Smearing bounds for a quantum plasma of four species

Point charges Z fill space on a rigid background of charge density −3/(4πr_s³), with Coulomb forces, in Hartree units. We bound the ground-state energy per particle, ε, at r_s = 0.02, 0.4, 3 and 6.

Species | Fixed share | Z | Mass | Statistics
A | 0.4 | 1 | 1 | Bose
B | 0.2 | 3 | 3 | Fermi, two flavours
C | 0.3 | 4 | 4 | Fermi, four flavours
D | 0.1 | 5 | 5 | Fermi, four flavours

Bounds are rounded outwards (lower ones down, upper ones up), and each species' trial energy is rounded up. Gaps come from the printed numbers.

Following Lieb and Narnhofer, smear each charge over a radius R, with a share Q(y) of it within yR. By Newton's theorem that lowers the repulsion, and with the self-energies Z²α/R added the electrostatic energy is positive. Here α = (1 + ∫₀¹Q²/y² dy)/2. The background costs ZβR²/(2r_s³) more, with β = ∫₀¹y² dQ. The best R = r_s∛(Zα/β) bounds the potential energy by −cZ^(5/3)/r_s, where c = (3/2)∛(α²β).

(a) The density ∝ y(1 + 4y)(1 − y)² has Q = (105/23)y⁴ + (168/23)y⁵ − (490/23)y⁶ + (240/23)y⁷, so Q²/y² = (11025/529)y⁶ + (35280/529)y⁷ − (74676/529)y⁸ − (114240/529)y⁹ + (320740/529)y¹⁰ − (235200/529)y¹¹ + (57600/529)y¹². Then 2α = 1 + 1575/529 + 4410/529 − 24892/1587 − 11424/529 + 320740/5819 − 19600/529 + 57600/6877 = 335314/226941, and β = 70/23 + 120/23 − 735/46 + 560/69 = 55/138. So ∛(α/β) = 1.228 and c ≤ 0.9022.

(b) The density ∝ (1 + 3y³)/y has Q = (5/11)y² + (6/11)y⁵, so Q²/y² = (25/121)y² + (60/121)y⁵ + (36/121)y⁸. Then 2α = 1 + 25/363 + 10/121 + 4/121 = 430/363, and β = 5/22 + 30/77 = 95/154. So ∛(α/β) = 0.9865 and c ≤ 0.9006.

(c) The density ∝ (1 + y)(1 − y⁶) has Q = (60/67)y³ + (45/67)y⁴ − (20/67)y⁹ − (18/67)y¹⁰, so Q²/y² = (3600/4489)y⁴ + (5400/4489)y⁵ + (2025/4489)y⁶ − (2400/4489)y¹⁰ − (3960/4489)y¹¹ − (1620/4489)y¹² + (400/4489)y¹⁶ + (720/4489)y¹⁷ + (324/4489)y¹⁸. Then 2α = 1 + 720/4489 + 900/4489 + 2025/31423 − 2400/49379 − 330/4489 − 1620/58357 + 400/76313 + 40/4489 + 324/85291 = 28018450/21662641, and β = 36/67 + 30/67 − 180/737 − 15/67 = 381/737. So ∛(α/β) = 1.077 and c ≤ 0.9003.

The uniform ball has α = β = 3/5 and c = 9/10, the best of these. Here ⟨Z^(5/3)⟩ = 0.4 + 0.2 × 6.2403 + 0.3 × 10.079 + 0.1 × 14.620 = 6.1338, which one radius for all would raise to ∛(⟨Z²⟩²⟨Z⟩) = ∛(9.5² × 2.7) = 6.2460. Ideal Fermi seas bound the kinetic energy by (0.2 × 0.064963 + 0.3 × 0.040219 + 0.1 × 0.015468)/r_s² = 0.026605/r_s². From above, fermions take the best of a Fermi sea, a polarized one and a polarized determinant of Gaussians on a bcc lattice while bosons take a Bogoliubov state or a bcc crystal of Gaussians. The species are either mixed but independent, or apart in neutral domains, and the table has each one's energy per particle.

r_s | 0.02 | 0.4 | 3 | 6
ε ≥, uniform balls of one radius | −214.6 | −13.89 | −1.871 | −0.9362
ε ≥, (a) | −210.2 | −13.67 | −1.842 | −0.9216
ε ≥, (b) | −209.7 | −13.65 | −1.839 | −0.9200
ε ≥, (c) | −209.7 | −13.64 | −1.838 | −0.9197
ε ≥, uniform balls with R ∝ ∛Z | −209.6 | −13.64 | −1.838 | −0.9194
A mixed | −4.4 (Bogoliubov) | −0.37 (Bogoliubov) | −0.059 (Bogoliubov) | −0.0400 (crystal)
B mixed | 75.9 (sea) | −5.67 (crystal) | −0.992 (crystal) | −0.5162 (crystal)
C mixed | −39.3 (sea) | −13.25 (crystal) | −2.104 (crystal) | −1.0804 (crystal)
D mixed | −144.3 (crystal) | −16.10 (crystal) | −2.364 (crystal) | −1.2003 (crystal)
ε ≤, mixed | −12.8 | −6.86 | −1.089 | −0.5633
A apart | −7.0 (Bogoliubov) | −0.65 (Bogoliubov) | −0.108 (Bogoliubov) | −0.0561 (Bogoliubov)
B apart | 299.8 (sea) | −8.08 (crystal) | −1.574 (crystal) | −0.8297 (crystal)
C apart | −10.6 (sea) | −16.64 (crystal) | −2.720 (crystal) | −1.4025 (crystal)
D apart | −146.7 (sea) | −26.81 (crystal) | −4.076 (crystal) | −2.0808 (crystal)
ε ≤, apart | 39.4 | −9.54 | −1.581 | −0.8172
best gap/(0.9⟨Z^(5/3)⟩/r_s) | 71% | 30% | 14% | 11%